Branching on symmetry in a 2-RDM bound: 6 electrons in 5 orbitals of the molecule CC=C=C=O with its C2–C3 bond stretched to 1.70 Å

The molecule C₄H₄O (SMILES CC=C=C=O, with its heavy atoms numbered from the left), with its C2–C3 bond stretched from 1.32 to 1.70 Å. Its heavy atoms lie in the xy plane. Bond lengths in Å: C3–C4 1.27; C4–O 1.17. We keep 6 electrons in 5 localized RHF/6-31G* orbitals, and freeze the other 30. Filled in the mean field: 1 = p(O), 2 = π(C3–C4), 3 = πz(C2–C3–C4). Empty: 4 = πz*(C2–C3), 5 = π*(C3–C4–O).

H = Σ h_pq E_pq + ½ Σ (pq|rs)(E_pq E_rs − δ_qr E_ps), where E_pq = a_p†a_q + b_p†b_q, and a and b annihilate up and down electrons. Our bounds are for this finite model, defined by these rounded integrals, with h_pq = h_qp, (pq|rs) = (qp|rs) = (rs|pq) and all others zero. All energies are in millihartree.
h11 = −2215, h22 = −2185, h33 = −1944, h44 = −1489, h55 = −1856, h12 = −105, h15 = 47, h25 = 27, h34 = 319
(11|11) = 697, (11|22) = 280, (11|33) = 217, (11|44) = 176, (11|55) = 420, (22|22) = 491, (22|33) = 379, (22|44) = 313, (22|55) = 455, (33|33) = 395, (33|44) = 382, (33|55) = 344, (44|44) = 473, (44|55) = 273, (55|55) = 518
(12|12) = 13, (13|13) = 1, (14|14) = 1, (15|15) = 82, (23|23) = 16, (24|24) = 8, (25|25) = 112, (34|34) = 117, (35|35) = 8, (45|45) = 5
(11|12) = 15, (11|15) = 128, (11|25) = −79, (11|34) = −44, (22|12) = −2, (22|15) = −62, (22|25) = 37, (22|34) = −99, (33|12) = −8, (33|15) = −43, (33|25) = 45, (33|34) = −44, (44|12) = −14, (44|15) = −31, (44|25) = 57, (44|34) = 53, (55|12) = 19, (55|15) = −33, (55|25) = −37, (55|34) = −89
(12|15) = −10, (12|25) = −34, (12|34) = 3, (13|23) = −1, (13|24) = 1, (13|35) = −2, (13|45) = 1, (14|23) = 2, (14|24) = −2, (14|35) = 1, (14|45) = −1, (15|25) = −4, (15|34) = 13, (23|24) = −11, (23|35) = 5, (23|45) = −6, (24|35) = −5, (24|45) = 6, (25|34) = −18, (35|45) = −5

We want a narrow window on the energy E of the lowest singlet. Does symmetry help more than further positivity conditions? The variational 2-RDM (two-electron reduced density matrix) lower bound, or bootstrap, is a semidefinite program. Its unknowns are the one- and two-body moments (expectation values), and it minimizes ⟨H⟩ under conditions that the true state meets. The moments that it finds, the minimizer, need not be those of any state. They can be taken real, and averaged over spin rotations and the changes of orbitals' signs that leave H unchanged. We start with the sum rules ⟨N⟩ = 6, ⟨E_pq N⟩ = 6⟨E_pq⟩ and ⟨S²⟩ = 0, and with ⟨O†O⟩ ≥ 0 for every O that removes two electrons (the P condition), adds two (Q) or moves one (G). Our plan from the start is to branch on a symmetry. In the first step we compare that with some cheap conditions, and then we set a target for the gap. At each later step we try further conditions, going on to larger ones, up to a limit, if none gains much. We shortlist them by their results, and from that list keep the cheapest that meets the target, or else the cheapest that gains at least three quarters as much as the best.

For orbital 1, say, α1 = a1†a1, β1 = b1†b1, α1′ = 1 − α1, n1 = E11, m1 = 2 − n1, and z1, s1 and d1 project on zero, single and double occupation. A configuration lists the number of electrons in each orbital. The upper bound comes from a trial state, here the lowest singlet eigenvector, at −7704.926. Its main configurations, with their weights rounded down, are 22200 93.3%, 22020 4.1%, 20202 1.2%, 22110 0.54%, 02202 0.29%, 21111 0.10%. Numbers are computed in floating point unless they are called proved. Proved bounds are rounded outwards. Unproved energies and gains can be off by 1 in their last digit, as we round them so that they add up. Working uses the printed numbers, an expectation value given without working uses the unrounded moments, and a 0 may be a small number rounded.

Step 1. P, Q and G give −7706.577, which leaves a gap of 1.651. We show a few of the moments, rounded, in units of 10⁻⁴. We mostly pick ones that differ a lot from the trial state's, or that a test below depends on.
moment | meaning | trial state | minimizer
z3 | πz(C2–C3–C4) empty | 426 | 445
m1n4 | holes in p(O) times electrons in πz*(C2–C3) | 18 | 168
m3n5 | holes in πz(C2–C3–C4) times electrons in π*(C3–C4–O) | 55 | 279
n4n5 | electrons in πz*(C2–C3) times electrons in π*(C3–C4–O) | 54 | 328
E51² | a pair from p(O) to π*(C3–C4–O) | −1121 | −1214
E32E54 | electrons from π(C3–C4) to πz(C2–C3–C4) and from πz*(C2–C3) to π*(C3–C4–O) | 219 | 348
E42E53 | electrons from π(C3–C4) to πz*(C2–C3) and from πz(C2–C3–C4) to π*(C3–C4–O) | 195 | 483
Against the trial state, the minimizer changes the terms of H that move no electrons by +2.71. Among the others, it saves most on moving a pair from p(O) to π*(C3–C4–O) (−0.76), then two electrons from π(C3–C4) and πz(C2–C3–C4) to πz*(C2–C3) and π*(C3–C4–O) (−0.68), then a pair from π(C3–C4) to π*(C3–C4–O) (−0.56).
With K = n4 + n5 electrons excited, ⟨K(K − 1)⟩/⟨K⟩ would be 1 for double excitations alone. It is 1.01 in the trial state and 1.39 in the minimizer, whose excitations come in larger bunches.

To find the numbered tests, we scan thousands of simple inequalities at the minimizer, and pick a few that it breaks, favouring short ones with a large estimated gain.

Erdahl's T2 condition is ⟨O†O + OO†⟩ ≥ 0 for any sum O of products of a creator followed by two annihilators. The three-body terms cancel.
(1) This tests the amplitude for moving two electrons from π(C3–C4) and πz*(C2–C3) to πz(C2–C3–C4) and π*(C3–C4–O) with the T2 operators u = b3†a3a4, v = b1†a1a4 and w = b2†a3a5, writing (u,v) for ⟨u†v + vu†⟩.
(u,u) = ⟨α3β3′α4 + α3′β3α4′⟩ = ⟨α3′ − α3′β3′ − α3′α4 + β3′α4⟩ = 478 − 445 − 478 + 444 = −1, which is already impossible
(v,v) = ⟨α1β1′α4 + α1′β1α4′⟩ = ⟨α1′ − α1′β1′ − α1′α4 + β1′α4⟩ = 53 − 39 − 42 + 42 = 14
(w,w) = ⟨β2′α3α5 + β2α3′α5′⟩ = ⟨α3′ − β2′α3′ + β2′α5 − α3′α5⟩ = 478 − 35 + 145 − 67 = 521
(u,v) = ⟨−a1†b3†b1a3⟩ = −5
(u,w) = ⟨−a5†b3†b2a4⟩ = −82
(v,w) = 0
For O = 9u + 3v + w, (O,O) = 81(−1) + 9(14) + 521 + 54(−5) + 18(−82) + 6(0) = −1180, which is impossible. The trial state gives 128.

T1 is like T2, but for products of three annihilators. Three sets in braces give the orbitals for each of O's three factors. Doublet or quartet limits O to that spin. We can ask that a few orbitals have a positive reduced density matrix, with only the electron numbers and spins that the other orbitals can complete. Its higher moments are new unknowns, shared with any other condition on those orbitals.
A condition's cost is its number of Lagrange multipliers: one for an equation or inequality, and r(r + 1)/2 for each spin block with r rows, which makes 1000 for P, Q and G. Its least eigenvalue is that of its matrix at the current minimizer, in the moments' units, with a row for each distinct product of operators. Its gain is the rise in the bound when we add it and solve again. A density matrix has a row for each allowed state. Higher moments are chosen to make the least eigenvalue as large as possible, even where kept conditions share them.
To search for good orbitals for a type of condition, we estimate the gains of many choices, solve with up to three of the most promising, and list the best. Other candidates may just take the orbitals of a numbered test. In all we solve with 11 conditions, and list 5.
condition | cost | least eigenvalue | gain
(1) alone | 1 | – | 0.205
(1) with any coefficients | 6 | −15 | 0.232
T2 on {2,5}†{4}{3,4} | 24 | −23 | 0.246
doublet T1 on {3}{2,4,5}{2,3,4,5} | 78 | −24 | 0.321
density matrix of {1,2,5} | 91 | −1.2 | 0.245

Now consider symmetry. Every term of H changes the number of electrons in {3,4} by an even amount, so an eigenstate can be taken to have a definite parity there, which is that of the number of singly occupied orbitals.
{3,4} is even in the trial state, which requires s3 − s4 = 0. The minimizer has ⟨s3 − s4⟩ = 66 − 98 = −32, which shows that it mixes in the other parity.

We can add the density matrix of such a set with both parities, or branch: solve once with only its even states and once with only its odd ones, and take the lower of the two bounds.
orbitals | both parities | even | odd | gain
{3,4} | −7706.558 | −7706.355 | −7544.765 | 0.222
As planned, we branch on {3,4}, which gains less than the best of the conditions above, even though we put a low cap on their cost. The density matrix with both parities already gives 0.019 of that gain. Adding all of T1 instead would gain 1.296 at a cost of 875. The odd branch is already above the trial state, so only the even one needs more work, and its gap is 1.429. We set a target of 0.2. From now on, a density matrix keeps only the states that can occur in that branch.

Step 2. The unit is now 10⁻⁵.
moment | meaning | trial state | minimizer
m2n5 | holes in π(C3–C4) times electrons in π*(C3–C4–O) | 5365 | 5754
m3n4 | holes in πz(C2–C3–C4) times electrons in πz*(C2–C3) | 17758 | 18255
m3n5 | holes in πz(C2–C3–C4) times electrons in π*(C3–C4–O) | 551 | 2671
n4n5 | electrons in πz*(C2–C3) times electrons in π*(C3–C4–O) | 544 | 2878
E51² | a pair from p(O) to π*(C3–C4–O) | −11207 | −12054
⟨K(K − 1)⟩/⟨K⟩ is 1.36, against 1.01 in the trial state.

(2) This tests the amplitude for moving two electrons from π(C3–C4) and πz*(C2–C3) to πz(C2–C3–C4) and π*(C3–C4–O) with the T2 operators u = a5†a3a4, v = b2†a3b3 and w = b4†a3b5.
(u,u) = ⟨α3α4α5′ + α3′α4′α5⟩ = ⟨α4 − α3′α4 + α3′α5 − α4α5⟩ = 4780 − 4734 + 650 − 687 = 9
(v,v) = ⟨β2′α3β3 + β2α3′β3′⟩ = ⟨β2′ − β2′α3′ − β2′β3′ + α3′β3′⟩ = 1460 − 390 − 377 + 4385 = 5078
(w,w) = ⟨α3β4′β5 + α3′β4β5′⟩ = ⟨β5 + α3′β4 − α3′β5 − β4β5⟩ = 1899 + 4393 − 685 − 687 = 4920
(u,v) = ⟨a5†b3†b2a4⟩ = 677
(u,w) = ⟨a5†b5†b4a4⟩ = 504
(v,w) = ⟨b2†b5†b4b3⟩ = 2
For O = 15u − 2v − w, (O,O) = 225(9) + 4(5078) + 4920 − 60(677) − 30(504) + 4(2) = −28475, which is impossible. The trial state gives 7153. Mixing in 28475/35628 ≈ 80% of the trial state would repair it, so alone it can close at most that much of the gap.

(3) X = α5 + β5 − α1′ − α2′ takes integer values, so X(X − 1) ≥ 0.
⟨½X(X − 1)⟩ = ⟨α1′ + α2′ + α1′α2′ − α1′α5 − α1′β5 − α2′α5 − α2′β5 + α5β5⟩ = 477 + 1460 + 45 − 477 − 423 − 1460 − 1417 + 1773 = −22, which is impossible. The trial state gives 9.8.

We solve with 14 conditions, and list 8.
condition | cost | least eigenvalue | gain
(2) alone | 1 | – | 0.211
(2) with any coefficients | 6 | −129 | 0.256
(3) for every choice of orbitals | 30 | – | 0.011
density matrix of {3,4,5} | 33 | −80 | 0.336
T2 on {2,5}†{3,4}{3,4} | 39 | −225 | 0.374
quartet T2 on {2,3}†{2,4,5}{3,4,5} | 78 | −188 | 0.311
doublet T1 on {3}{2,4,5}{2,3,4,5} | 78 | −203 | 0.367
T1 on {2,3}{3,5}{4,5} | 88 | −195 | 0.357
We keep the density matrix of {3,4,5}, and the gap falls to 1.093.

Step 3. The unit is now 10⁻⁴.
moment | meaning | trial state | minimizer
d4 | πz*(C2–C3) doubly occupied | 427 | 452
m3n5 | holes in πz(C2–C3–C4) times electrons in π*(C3–C4–O) | 55 | 165
n4n5 | electrons in πz*(C2–C3) times electrons in π*(C3–C4–O) | 54 | 184
E32E54 | electrons from π(C3–C4) to πz(C2–C3–C4) and from πz*(C2–C3) to π*(C3–C4–O) | 219 | 336
E42E53 | electrons from π(C3–C4) to πz*(C2–C3) and from πz(C2–C3–C4) to π*(C3–C4–O) | 195 | 423
⟨K(K − 1)⟩/⟨K⟩ is 1.21, against 1.01 in the trial state.

(4) This tests the amplitude for moving two electrons from π(C3–C4) and πz*(C2–C3) to πz(C2–C3–C4) and π*(C3–C4–O) with the T2 operators u = b4†a3a4, v = b5†a3a5 and w = b5†a2a4.
(u,u) = ⟨α3α4β4′ + α3′α4′β4⟩ = ⟨α4 − α3′α4 + α3′β4 − α4β4⟩ = 487 − 481 + 447 − 452 = 1
(v,v) = ⟨α3α5β5′ + α3′α5′β5⟩ = ⟨α5 − α3′α5 + α3′β5 − α5β5⟩ = 186 − 41 + 41 − 176 = 10
(w,w) = ⟨α2α4β5′ + α2′α4′β5⟩ = ⟨α4 − α2′α4 + α2′β5 − α4β5⟩ = 487 − 33 + 140 − 46 = 548
(u,v) = ⟨−a4†b5†b4a5⟩ = 0
(u,w) = ⟨−a3†b5†b4a2⟩ = −78
(v,w) = ⟨a3†a5†a4a2⟩ = 91
For O = 7u − 3v + w, (O,O) = 49(1) + 9(10) + 548 − 42(0) + 14(−78) − 6(91) = −951, which is impossible. The trial state gives 152.

We solve with 11 conditions, and list 7.
condition | cost | least eigenvalue | gain
(4) alone | 1 | – | 0.242
(4) with any coefficients | 6 | −19 | 0.258
quartet T2 on {2,3}†{3,5}{4,5} | 21 | −9.5 | 0.224
T2 on {2,5}†{3}{3,4} | 24 | −21 | 0.250
T1 on {3}{2,5}{3,4} | 24 | −23 | 0.356
T2 on {2,5}†{3,4}{3,4} | 39 | −25 | 0.292
density matrix of {2,4,5} | 77 | −1.4 | 0.160
We keep T1 on {3}{2,5}{3,4}, and the gap falls to 0.737.

Step 4.
moment | meaning | trial state | minimizer
m1m2 | holes in p(O) times holes in π(C3–C4) | 6 | 29
m1n4 | holes in p(O) times electrons in πz*(C2–C3) | 18 | 92
n4n5 | electrons in πz*(C2–C3) times electrons in π*(C3–C4–O) | 54 | 127
E43 | an electron from πz(C2–C3–C4) to πz*(C2–C3) | 811 | 804
E51E43 | electrons from p(O) to π*(C3–C4–O) and from πz(C2–C3–C4) to πz*(C2–C3) | −453 | −623
Against the trial state, the minimizer changes the terms of H that move no electrons by +1.56. Among the others, it saves most on moving two electrons from p(O) and πz(C2–C3–C4) to πz*(C2–C3) and π*(C3–C4–O) (−0.45), then an electron from πz(C2–C3–C4) to πz*(C2–C3) (−0.43), then two electrons from π(C3–C4) and πz(C2–C3–C4) to πz*(C2–C3) and π*(C3–C4–O) (−0.43).

(5) This tests the amplitude for moving a pair from p(O) to π(C3–C4) with the T2 operators u = b2†a1a4, v = b2†a2a4, w = b1†a2a4 and x = b2†a3a5.
(u,u) = ⟨α1β2′α4 + α1′β2α4′⟩ = ⟨α1′ − α1′β2′ − α1′α4 + β2′α4⟩ = 30
(v,v) = ⟨α2β2′α4 + α2′β2α4′⟩ = ⟨α2′ − α2′β2′ − α2′α4 + β2′α4⟩ = 14
(w,w) = ⟨β1′α2α4 + β1α2′α4′⟩ = ⟨α2′ − β1′α2′ + β1′α4 − α2′α4⟩ = 141
(x,x) = ⟨β2′α3α5 + β2α3′α5′⟩ = ⟨α3′ − β2′α3′ + β2′α5 − α3′α5⟩ = 569
(u,v) = ⟨−a2†a1 + a2†a1β2′ + a2†a1α4⟩ = −6
(u,w) = ⟨−a2†b2†b1a1⟩ = −66
(u,x) = ⟨a3†a5†a4a1⟩ = −51
(v,w) = ⟨b2†b1α2′ − b2†b1α4⟩ = 15
(v,x) = ⟨a3†a5†a4a2⟩ = 77
(w,x) = 0
For O = 5u − 4v + 3w + x, (O,O) = 25(30) + 16(14) + 9(141) + 569 − 40(−6) + 30(−66) + 10(−51) − 24(15) − 8(77) + 6(0) = −414, which is impossible. The trial state gives 234.

We solve with 10 conditions, and list 6.
condition | cost | least eigenvalue | gain
(5) with any coefficients | 10 | −8.6 | 0.065
quartet T2 on {3,4}†{1,4}{3,4} | 21 | −7.2 | 0.014
T2 on {2,5}†{3,4}{3,4} | 39 | −3.0 | 0.006
density matrix of {1,2,5} | 49 | −2.3 | 0.206
T1 on {3,4}{3,4}{1,2,5} | 84 | −18 | 0.228
T2 on {1,2,5}†{3,4}{3,4} | 84 | −15 | 0.097
The last addition has cut the gain of T2 on {2,5}†{3,4}{3,4} from 0.292 to 0.006. We keep the density matrix of {1,2,5}, and the gap falls to 0.531.

Step 5.
moment | meaning | trial state | minimizer
d4 | πz*(C2–C3) doubly occupied | 427 | 435
m1m3 | holes in p(O) times holes in πz(C2–C3–C4) | 17 | 73
m1n4 | holes in p(O) times electrons in πz*(C2–C3) | 18 | 75
E43 | an electron from πz(C2–C3–C4) to πz*(C2–C3) | 811 | 803
E43m1 | an electron from πz(C2–C3–C4) to πz*(C2–C3), times holes in p(O) | 15 | 38

(6) This tests the amplitude for moving an electron from πz(C2–C3–C4) to πz*(C2–C3) with the T2 operators u = b4†a1a4, v = b5†a1a5, w = b3†a1a4 and x = b3†a3a5.
(u,u) = ⟨α1α4β4′ + α1′α4′β4⟩ = ⟨α4 − α1′α4 + α1′β4 − α4β4⟩ = 37
(v,v) = ⟨α1α5β5′ + α1′α5′β5⟩ = ⟨α5 − α1′α5 + α1′β5 − α5β5⟩ = 8
(w,w) = ⟨α1β3′α4 + α1′β3α4′⟩ = ⟨α1′ − α1′β3′ − α1′α4 + β3′α4⟩ = 442
(x,x) = ⟨α3β3′α5 + α3′β3α5′⟩ = ⟨α3′ − α3′β3′ − α3′α5 + β3′α5⟩ = 40
(u,v) = ⟨−a4†b5†b4a5⟩ = −5
(u,w) = ⟨b4†b3α1′ − b4†b3α4⟩ = 125
(u,x) = 0
(v,w) = ⟨−a4†b5†b3a5⟩ = −1
(v,x) = ⟨−a3†b5†b3a1⟩ = −4
(w,x) = ⟨a3†a5†a4a1⟩ = −48
For O = 13u + 5v − 4w − 4x, (O,O) = 169(37) + 25(8) + 16(442) + 16(40) + 130(−5) − 104(125) − 104(0) − 40(−1) − 40(−4) + 32(−48) = −821, which is impossible. The trial state gives 877. So alone it can close at most 821/1698 ≈ 48% of the gap.

T2′ extends T2 by letting each of its two squares add its own single annihilators, on any of the same orbitals, to O. Braces limit O to some orbitals.
We solve with 24 conditions, and list 12.
condition | cost | least eigenvalue | gain
(6) alone | 1 | – | 0.035
(6) with any coefficients | 10 | −3.8 | 0.043
quartet T2 on {3,4}†{1,5}{4,5} | 21 | −1.3 | 0.003
density matrix of {1,3,4} | 33 | −2.6 | 0.032
T2 on {1,2,5}†{3,4}{3,4} | 84 | −18 | 0.127
T1 on {1,3}{3,4}{4,5} | 88 | −7.7 | 0.028
density matrices of {1,2,3} and {1,3,4} | 110 | −2.6 | 0.046
density matrix of {2,3,4,5} | 154 | −2.4 | 0.363
T1 on {3,4}{4,5}{1,2,4} | 199 | −13 | 0.085
T1 on {1,3,4,5} | 220 | −16 | 0.078
quartet T2 on {1,2,3,4,5}†{1,4,5}{3,4,5} | 465 | −16 | 0.237
T2′ on {1,3,4} | 606 | −9.1 | 0.023
The last addition has raised the gain of T2 on {1,2,5}†{3,4}{3,4} from 0.097 to 0.127. We keep the density matrix of {2,3,4,5}, and the gap falls to 0.168.

That meets the target. Without branching, the same additions and the density matrix of {3,4} with both parities would leave 0.175. For comparison, the even branch would leave 0.305 with all of T1 at a cost of 875, or 0.011 with all of T2′ at a cost of 10455.

For the conditions that we kept, the Lagrange multipliers write H as a constant plus terms with nonnegative expectation values (a sum-of-squares certificate, too long to print). Rounding them and the trial state, checking in exact arithmetic and rounding the result outwards proves that the odd branch is at least −7544.765, and that −7705.095 ≤ E ≤ −7704.925.
Evaluating the certificate in the trial state shows where the remaining gap is, rounded so as to add up: 0.005 in P, 0.010 in Q, 0.098 in G, 0.002 in the density matrix of {1,2,5} and 0.053 in the density matrix of {2,3,4,5}. The other conditions have under 0.001 each.